The valence population of Mg in quartet MgGa from energy bounds alone

MgGa has a bond of 2.48 Å, with z pointing from Mg to Ga. Ĥ is the Coulomb Hamiltonian of 5 electrons (38 more are frozen) in 8 orbitals: 10σ² 11σ¹ 5π² of Hartree–Fock (ROHF) in cc-pVTZ, and the 4 virtual combinations closest to the ANO-RCC-MB space. Its rounded integrals define a finite-basis problem, not the continuum one. Energies are in mEh, with totals counted from E(ROHF) = −2122.832 Eh. The spin-averaged Fock levels are 10σ −452 (75% on Ga), 11σ −155 (76% on Mg), 5π −77 (65% on Ga), 12σ 37 (56% on Ga), 6π 115 (65% on Mg) and 13σ 261 (56% on Mg). Percentages are uncertified weights of orbitals on atoms and, below, of vectors in excitations i → a of the ROHF determinant (only the largest are listed).

ψ is the lowest of 144 ⁴A₂ states (in C₂v), and A is the valence population of Mg, the number of electrons in its atomic orbitals. Operators are projected on these states. Atomic orbitals are the valence ANO-RCC-MB functions, projected on the active orbitals and Löwdin-orthogonalized. Enclose ⟨A⟩ in ψ from the concavity of the lowest energy of Ĥ + λA, using a sharp floor under the second level and these trial states, found anew at each λ in fixed orbitals: configuration interaction truncated by excitation rank. Bounds are rounded outwards. Widths are taken from the printed bounds; other table entries, intermediate steps and diagnostics use unrounded values.

As exceptions, the worked example's bounds on ⟨A⟩, its δ, each λ* and ratios quoted in the text come from the printed numbers. The Ritz bound U is rounded up, and Temple's L down.

Shell by shell, ROHF gives 2×0.2507 (10σ) + 0.7549 (11σ) + 2×0.3505 (5π) ≈ 1.957. A's spectrum lies between A₋ = 0 and A₊ = 5. With ψ as a trial state, the lowest ⁴A₂ level of Ĥ + λ(A − 1.96) obeys E₀(λ) ≤ E₀(0) + λ(⟨A⟩ − 1.96). So ⟨A⟩ is enclosed by a Ritz bound U ≥ E₀(0) and Temple's L = E − σ²/(β − E) ≤ E₀(±λ), where E and σ are a trial state's mean energy and spread. β is the second level (at λ = 0, 48% 10σ → 11σ) rounded down, and is proved by an untimed Cholesky factorization after lifting the lowest state. λ is in mEh.

CISDT (116 functions) has U = −35.79. At λ = 50, L = −40.802 − 13.696²/(41 + 40.802) ≈ −43.10, so ⟨A⟩ ≥ 1.96 + (−43.10 + 35.79)/50 ≈ 1.81. At λ = −50, L = −44.063 − 19.380²/(46 + 44.063) ≈ −48.24, so ⟨A⟩ ≤ 1.96 + (−35.79 + 48.24)/50 ≈ 2.21.
λ | E | σ | β | L | ⟨A⟩
−200 | −145.79 | 25.2 | −30 | −151.28 | ≤ 2.54
−100 | −65.70 | 18.2 | 27 | −69.28 | ≤ 2.30
−50 | −44.06 | 19.4 | 46 | −48.24 | ≤ 2.21
−20 | −37.49 | 18.7 | 54 | −41.33 | ≤ 2.24
−10 | −36.37 | 18.2 | 53 | −40.09 | ≤ 2.39
0 | −35.80 | 17.6 | 52 | −39.32 | –
10 | −35.76 | 16.8 | 51 | −39.03 | ≥ 1.63
20 | −36.24 | 16.0 | 49 | −39.26 | ≥ 1.78
50 | −40.80 | 13.7 | 41 | −43.10 | ≥ 1.81
100 | −58.17 | 13.0 | 20 | −60.32 | ≥ 1.71
200 | −125.04 | 19.3 | −40 | −129.45 | ≥ 1.49

Summed over excited states, the uncertified curvature −E₀″(0) is χ = 2×0.236²/89 (48% 10σ → 11σ) + 2×0.337²/173 (26% 10σ → 12σ) + 2×0.242²/201 (32% 5π² → 6π²) + 2×0.188²/211 (27% 10σ → 12σ) + … ≈ 0.00530. If the uncertainty δ = U − L(0) = 3.53 and χ stayed constant, ±λ would give a width of 2δ/λ + χλ, which is least, 0.39, at λ* = √(7.06/0.00530) ≈ 36. Of the actual 0.40, rounding aside, about 67% comes from curvature, 30% from the errors of L and the rest from the error of U.

For each trial space, trying round λ in a range set by λ*, the excitation gap and A's spread, and with the width in units of 0.0360, the distance from ROHF's 1.9572 to the uncertified true 1.9932:
trial | dimension | ms each | δ | λ* | best λ tried | lower | upper | width
ROHF | 1 | <0.1 | 340 | 360 | ±50 | A₋ | A₊ | 140
CIS | 14 | 0.1 | 270 | 320 | ±200 | 0.3 | 3.6 | 92
CISD | 59 | 0.1 | 16 | 78 | 100, −50 | 1.3 | 2.5 | 33
CISDT | 116 | 0.3 | 3.5 | 36 | ±50 | 1.81 | 2.21 | 11
CISDTQ | 142 | 0.5 | 0.053 | 4.5 | ±5 | 1.967 | 2.016 | 1.4

From CISDT to CISDTQ, δ shrinks 66-fold and the width 8.2-fold. The ROHF value, 1.9572, is first excluded by CISDTQ, and that proves that correlation in this space raises ⟨A⟩ by 0.009 to 0.059. Of the uncertified shift, 0.0360, changes of occupation (chiefly 10σ −0.076, 11σ −0.013, 5π −0.046, 12σ +0.055 and 6π +0.071) supply 0.0303. The other 0.0057 is off-diagonal, A_pq times the density matrix, with its largest terms from 11σ–12σ (2×0.358×(−0.0942) ≈ −0.067), 5π–6π (4×0.477×0.0248 ≈ 0.047) and 10σ–11σ (2×0.197×0.0857 ≈ 0.034).

Varying Mg–Ga, with new orbitals, CISDTQ gives:
Mg–Ga | ROHF value | β − U | δ | λ | lower | upper
2.20 Å | 1.964 | 97 | 0.041 | ±5 | 1.963 | 2.008
2.48 Å | 1.957 | 88 | 0.053 | ±5 | 1.967 | 2.016
2.90 Å | 1.936 | 64 | 0.082 | ±5 | 1.962 | 2.022
3.30 Å | 1.928 | 41 | 0.11 | ±5 | 1.960 | 2.029
4.00 Å | 1.923 | 16 | 0.17 | ±10 | 1.967 | 2.030